Weighted clusters for the spin-1/2 XY model on the bond-decorated CdSO₄ net, J = (1, 1), Δ = 0

Spins 1/2 sit on the infinite CdSO₄ net with an extra site on every bond. Its 3D cell has six sites (A1, A2, B1, B2, C1, C2), and B1(−1,0,0) is B1 shifted by (−1,0,0) cells. Each cell's eight bonds form two symmetry classes:
class 1, J₁ = 1: A1–B1, A1–B1(−1,0,0), A2–B2, A2–B2(0,1,0) (making chains)
class 2, J₂ = 1: A1–C1, A1–C2, A2–C1, A2–C2(0,0,−1) (making chains)
H = Σ J (SˣᵢSˣⱼ + SʸᵢSʸⱼ + Δ SᶻᵢSᶻⱼ) counts each bond once, with Δ = 0 and ħ = 1. Bound the ground-state energy per site, e.

Bounds are rounded outwards (lower ones down, upper ones up). Unless stated otherwise, gaps and percentages come from the printed numbers.

Let t₁, t₂ be the means of ⟨SˣSˣ + SʸSʸ⟩ over each class and z₁, z₂ those of ⟨SᶻSᶻ⟩ over each class. Then e = (2/3)t₁ + (2/3)t₂. One bond splits by its total Sᶻ, with levels −0.5, 0.5, 0. Term by term, e ≥ −(4/3) × 0.5 > −0.6667.

Any state bounds e from above. These repeat a unit along the given cell vectors, perhaps with commuting or disjoint gates on top, so that interval arithmetic can evaluate them on the infinite lattice.
optimized unit | repeated by | e ≤
six unentangled spins | (1,0,0) (0,1,0) (0,0,1) | −0.3333
six spins with 8 commuting gates exp(−iθSᶻSᶻ), one a bond, in local axes | (1,0,0) (0,1,0) (0,0,1) | −0.3737
one 12-site cluster | (1,0,0) (0,2,0) (0,0,1) | −0.3631
one 12-site cluster joined by three 4-site gates | (1,1,0) (1,0,−1) (1,−1,0) | −0.3764

For Anderson's cluster bound, spread one cell's total couplings, 4 for t₁, 4 for t₂, 0 for z₁ and 0 for z₂, over the matching terms in a cluster, to make an operator W. Averaged over its symmetry copies, ⟨W⟩ = 6e in the ground state, so e ≥ λ/6 for its lowest eigenvalue λ. The weights can be tuned, and other terms added with weights that cancel over equivalent places, since neither changes that average. These are six of 45 clusters tried with tuned weights, each the best trade-off of bound and simplicity in its size range, except V, picked as a weaker contrast:
I, A1 with its four neighbours: A1, B1, B1(−1,0,0), C1, C2
II, a class-2 bond with its four neighbours and one further site: A1, C1, B1(−1,0,0), B1, A2, C2, A1(−1,0,0)
III, A1 with its four neighbours and four further sites: A1, B1, B1(−1,0,0), C1, C2, A1(1,0,0), A1(−1,0,0), A2, A2(0,0,1)
IV, A1 with its four neighbours and seven further sites: A1, B1(−1,0,0), B1, C1, C2, A1(−1,0,0), A1(1,0,0), A2, A2(0,0,1), B1(−2,0,0), C1(−1,0,0), C2(−1,0,0)
V, a dodecagon: A1, C1, A2, B2, A2(0,−1,0), C1(0,−1,0), A1(0,−1,0), C2(0,−1,0), A2(0,−1,1), B2(0,0,1), A2(0,0,1), C2
VI, B1 with its two neighbours and eleven further sites: B1, A1, A1(1,0,0), B1(−1,0,0), C1, C2, B1(1,0,0), C1(1,0,0), C2(1,0,0), A2, A2(0,0,1), A2(1,0,0), A2(1,0,1), A1(2,0,0)

The table has certified lower bounds on e, with the number of free weights in brackets. The gap is from a row's best bound to the best trial state's energy, relative to that energy's magnitude, 0.3764.
cluster | sites | bonds by class | equal weights | tuned weights | added pair terms | added four-site terms | gap | seconds
I | 5 | 2+2 | −0.4083 | none free | none free | none free | 8.5% | <0.1
II | 7 | 3+3 | −0.4317 | −0.4011 (8) | −0.4002 (18) | −0.4001 (126) | 6.3% | 0.8
III | 9 | 4+4 | −0.4393 | −0.3965 (4) | none free | none free | 5.3% | 0.7
IV | 12 | 5+6 | −0.4224 | −0.3924 (12) | −0.3902 (38) | not run | 3.7% | 5
V | 12 | 4+8 | −0.4332 | −0.4317 (2) | none free | not run | 15% | 1
VI | 14 | 5+8 | −0.4326 | −0.3905 (14) | −0.3885 (58) | not run | 3.2% | 26
On VI, tuned weights close 75% of the gap from −0.4326 and added pair terms 3.6%. The 9 sites of III beat the 12 of V by 0.0352.

Number the sites of IV from 1 to 12. Each row's terms share its weight evenly.
for | terms | equal weight | mean in a ground state of that W | tuned weight
t₁ | 1–2 | 0.8 | −0.327 | 1.7
t₁ | 1–3 | 0.8 | −0.227 | 0.7
t₁ | 2–6 | 0.8 | −0.252 | 1.4
t₁ | 3–7 | 0.8 | −0.434 | 0
t₁ | 6–10 | 0.8 | −0.326 | 0.2
t₂ | 1–4, 1–5 | 4/3 | −0.213 | 2.7
t₂ | 4–8, 5–9 | 4/3 | −0.440 | 0.6
t₂ | 6–11, 6–12 | 4/3 | −0.309 | 0.7
z₁ | 1–2 | 0 | −0.096 | −0.3
z₁ | 1–3 | 0 | −0.046 | 0.5
z₁ | 2–6 | 0 | −0.046 | −0.6
z₁ | 3–7 | 0 | −0.186 | 0.1
z₁ | 6–10 | 0 | −0.078 | 0.3
z₂ | 1–4, 1–5 | 0 | −0.039 | −0.3
z₂ | 4–8, 5–9 | 0 | −0.192 | −0.1
z₂ | 6–11, 6–12 | 0 | −0.062 | 0.4
Equal weights let t₂ be −0.440 on 4–8 but −0.213 on the equivalent 1–4. Tuning gives these two terms the weights 0.30 and 1.4, and both means become −0.298 in a mixture of the tuned W's lowest states. For total Sᶻ = 0, 1, 2, 3, 4, W's lowest levels are −2.3543, −2.3516, −2.3069, −2.1913, −1.9224, and no other sector goes below the least of them. With these rounded weights, interval Cholesky factorization proves W ≥ −2.3543, so e ≥ −0.3924.

That optimum still tells apart operators that the lattice makes equivalent. Added terms equalize the sets (a), (b) and (c) in turn, each the best of up to four tried, using five of the 26 further free weights.
set | added terms | mean just before its turn | weight
(a) | SˣSˣ + SʸSʸ on 6–8, 6–9 | 0.221 | −0.175
(a) | SˣSˣ + SʸSʸ on 7–8, 7–9 | 0.273 | 0.175
(b) | Sᶻ₁Sᶻ₁₁, Sᶻ₁Sᶻ₁₂ | −0.001 | 0.228
(b) | Sᶻ₄Sᶻ₆, Sᶻ₅Sᶻ₆ | −0.004 | 0
(b) | Sᶻ₄Sᶻ₇, Sᶻ₅Sᶻ₇ | −0.016 | −0.228
(c) | SˣSˣ + SʸSʸ on 1–10 | −0.212 | 0.094
(c) | SˣSˣ + SʸSʸ on 2–7 | −0.231 | −0.116
(c) | SˣSˣ + SʸSʸ on 3–6 | −0.218 | 0.022
The 16 earlier weights are now 1.254, 0.934, 1.062, 0.521, 0.229, 2.697, 0.452, 0.851, 0.081, 0.351, −0.342, −0.426, 0.336, −0.258, −0.001, 0.259. With this rounding, W ≥ −2.3471, so e ≥ −0.3912, a gain of 0.0012. With unrounded weights, the three steps bring 63%, 22% and 15% of the gain. The table's −0.3902 comes from a separate certificate, with all 38 free weights tuned to seven decimals.

The best lower bound is the table's entry for VI with added pair terms, whose certificate isn't printed. So −0.3885 ≤ e ≤ −0.3764, which is 0.0431 to 0.0552 below the unentangled state's −0.3333. Quantum Monte Carlo on 1536 sites at temperature 1/40 gives an uncertified −0.3788 ± 0.0001, 80% of the way from the lower bound to the upper.
uncertified mean | optimum of cluster VI | best trial state | difference × coefficient in e
t₁ | −0.2870 | −0.2827 | 0.0029
t₂ | −0.2957 | −0.2820 | 0.0091
z₁ | −0.0575 | −0.0554 | 0.0000
z₂ | −0.0601 | −0.0552 | 0.0000
The last column adds up to 0.0120, which differs from cluster VI's gap of 0.0121 owing to rounding.

Retuning cluster IV, without added terms, at other values of Δ gives these bounds, beside its uncertified means:
Δ | e ≥ | t₁ | t₂ | z₁ | z₂
−0.6 | −0.3510 | −0.29 | −0.29 | −0.04 | −0.04
−0.4 | −0.3631 | −0.29 | −0.29 | −0.05 | −0.05
−0.2 | −0.3770 | −0.29 | −0.30 | −0.05 | −0.06
0.2 | −0.4091 | −0.29 | −0.30 | −0.06 | −0.07
0.4 | −0.4271 | −0.29 | −0.30 | −0.07 | −0.07
0.8 | −0.4675 | −0.27 | −0.29 | −0.08 | −0.09
Used as a trial state at another Δ, the original ground state has energy e + ((2/3)z₁ + (2/3)z₂)(Δ), which can't be below that row's bound. Since e ≤ −0.3764, Δ = 0.8 gives (2/3)z₁ + (2/3)z₂ ≥ (−0.4675 + 0.3764)/0.8 ≥ −0.114 and Δ = −0.6 gives (2/3)z₁ + (2/3)z₂ ≤ (−0.3510 + 0.3764)/(−0.6) ≤ −0.042.